Ground-state bootstrap of two coupled Kerr oscillators with three-photon driving

Bosonic modes a and b have, with no cut-off on the number of quanta,
  H = a†²a² + 2a†a + (a†³ + a³) + 2b†²b² − b†b − 0.5(a†²b² + b†²a²).
Bound its lowest eigenvalue E₀ on both sides.

Bounds, including derived ones, are rounded outwards (lower ones down, upper ones up). Widths, growth factors and percentages come from the printed numbers, and keep two significant digits.

H conserves 2a†a − b†b modulo 6. Means are taken in a ground state, averaged over all phase rotations that fix H and complex conjugation, so they are real. The equations of motion are
  [a, H] = 2a†a² − a†b² + 3a†² + 2a
  [b, H] = −b†a² + 4b†b² − b
Stationarity, ⟨[O, H]⟩ = 0, gives
  O = a³: 6⟨a†a⁴⟩ − 3⟨a†a²b²⟩ + 9⟨a†²a²⟩ + 12⟨a³⟩ − 3⟨ab²⟩ + 18⟨a†a⟩ + 6 = 0
  O = b†²a²: 4⟨a†b†²a³⟩ + 2⟨a†²b†a²b⟩ − 8⟨b†³a²b⟩ − 2⟨a†b†²ab²⟩ + 6⟨a†a²b²⟩ + ⟨a†²a²⟩ + 4⟨b†²a²⟩ − ⟨b†²b²⟩ + 6⟨ab²⟩ = 0
No operator lowers the ground energy, so ⟨O†[H, O]⟩ ≥ 0:
  O = a: −2⟨a†²a²⟩ + ⟨b†²a²⟩ − 3⟨a³⟩ − 2⟨a†a⟩ ≥ 0
  O = a†: 2⟨a†²a²⟩ − ⟨b†²a²⟩ + 3⟨a³⟩ + 6⟨a†a⟩ + 2 ≥ 0
  O = b: ⟨b†²a²⟩ − 4⟨b†²b²⟩ + ⟨b†b⟩ ≥ 0
  O = b†: −⟨b†²a²⟩ + 4⟨b†²b²⟩ + 7⟨b†b⟩ − 1 ≥ 0
  O = a†a: 2⟨b†²a²⟩ − 9⟨a³⟩ ≥ 0
  O = a†b: ⟨a†b†²a³⟩ + 2⟨a†²b†a²b⟩ − ⟨b†³a²b⟩ − 4⟨a†b†²ab²⟩ + 3⟨b†a³b⟩ + ⟨b†²a²⟩ + 7⟨a†b†ab⟩ − 4⟨b†²b²⟩ + 3⟨b†b⟩ ≥ 0

A product of two consecutive integers is nonnegative, so it may be subtracted:
  H − 0.00129(a†a − 1)(a†a − 2) − 0.49656(b†b − 1)(b†b − 2) − 0.00172(b†b − 2)(b†b − 3) = 0.99871a†²a² − 0.5(a†²b² + b†²a²) + 1.50172b†²b² + (a†³ + a³) + 2.00258a†a − 1.00602
This equals −1.85662 + Σ v†Gv, where the positive pivots of G's Gaussian elimination show that it is a sum of squares:
  v = (b², a², a†), G = [1.50172, −0.5, 0; −0.5, 0.92141, 0.724; 0, 0.724, 0.696], pivots ≈ 1.5, 0.75, 0.0017
    v†Gv = 0.92141a†²a² − 0.5(a†²b² + b†²a²) + 1.50172b†²b² + 0.724(a†³ + a³) + 0.696a†a + 0.696
  v = (a†², a), G = [0.0773, 0.276; 0.276, 0.99738], pivots ≈ 0.077, 0.012
    v†Gv = 0.0773a†²a² + 0.276(a†³ + a³) + 1.30658a†a + 0.1546
So E₀ ≥ −1.85662. With squares only, the optimum has ⟨(b†b − 1)(b†b − 2)⟩ = −0.14, which no whole number of quanta allows. Imposing the sign of such products, near the mean numbers that diagonalization gives for the Kerr modes and their total, closes 38% of its distance from the best upper bound found below.

By themselves, squares O†O with O above degree 2 add nothing, since their leading terms can't cancel. They count in the rows that impose both ⟨O†O⟩ ≥ 0 and ⟨O†[H, O]⟩ ≥ 0, which do not use the products. The table has the least and greatest ⟨H⟩ that the constraints allow, for all O up to a degree, from exactly checked semidefinite duals. The width between them is relative to 1.61, the best upper bound's gain over the best coherent state, whose energy is about −0.125.

constraints | free moments | lower | upper | width | seconds
squares only | 8 | −1.887 | none | — | 0.04
squares and such products | 8 | −1.829 | none | — | 0.07
both, degree 2 | 14 | −1.887 | −0.32 | 0.97 | 0.1
both, degree 3 | 33 | −1.797 | −0.55 | 0.77 | 0.2
both, degree 4 | 58 | −1.73360 | −1.35 | 0.24 | 0.8
both, degree 5 | 87 | −1.73322354 | −1.73297 | 1.6×10⁻⁴ | 5
both, degree 6 | 132 | −1.73322333 | −1.73322327 | 3.7×10⁻⁸ | 30

A trial state with 30 oscillator states a mode gives E₀ ≤ −1.73322332. With constraints left out at degree 5, each bound's distance from the opposite end of the best interval, [−1.73322333, −1.73322332], grows by the factor in brackets:

restriction | lower | upper
O above degree 2 only annihilates | −1.828 (×4.3×10⁵) | −0.35 (×5500)
O above degree 2 has at most one creation operator | −1.7373 (×19000) | −0.85 (×3500)
no O above degree 2 mixes modes | −1.755 (×99000) | −0.64 (×4300)
⟨O†[H, O]⟩ ≥ 0 only to degree 4, stationarity kept | −1.73322389 (×2.6) | −1.718 (×60)
⟨O†O⟩ only to degree 4 | −1.733250 (×120) | −1.723 (×40)

With ⟨H⟩ at most the trial state's energy, the constraints bound other means, beside uncertified values.

mean of | certified at degree 5 | an optimum with squares only
a†a | [0.32230, 0.32232] | 0.41
b†b | [1.01944, 1.01945] | 1.16
a†²a² | [0.86470, 0.86472] | 1.38
a†b†ab | [0.35953, 0.35955] | 0.48

The best coherent state, rounded to a = 0 and b = 0.5, gives E₀ ≤ −0.125. On the Fock states |0, 1⟩, |1, 3⟩, |3, 1⟩, |4, 3⟩, |6, 1⟩,
  H = [−1, 0, √6, 0, 0; 0, 11, −3, 2√6, 0; √6, −3, 11, 0, 2√30; 0, 2√6, 0, 29, −3√5; 0, 0, 2√30, −3√5, 41],
and the vector (1, −0.08, −0.28, 0.03, 0.08) gives E₀ ≤ −1.676. The ratio ⟨a†²a²⟩/⟨a†a⟩² is in [8.3232, 8.3245], so the quanta are bunched. The covariance of a†a and b†b is positive, in [0.03094, 0.03099].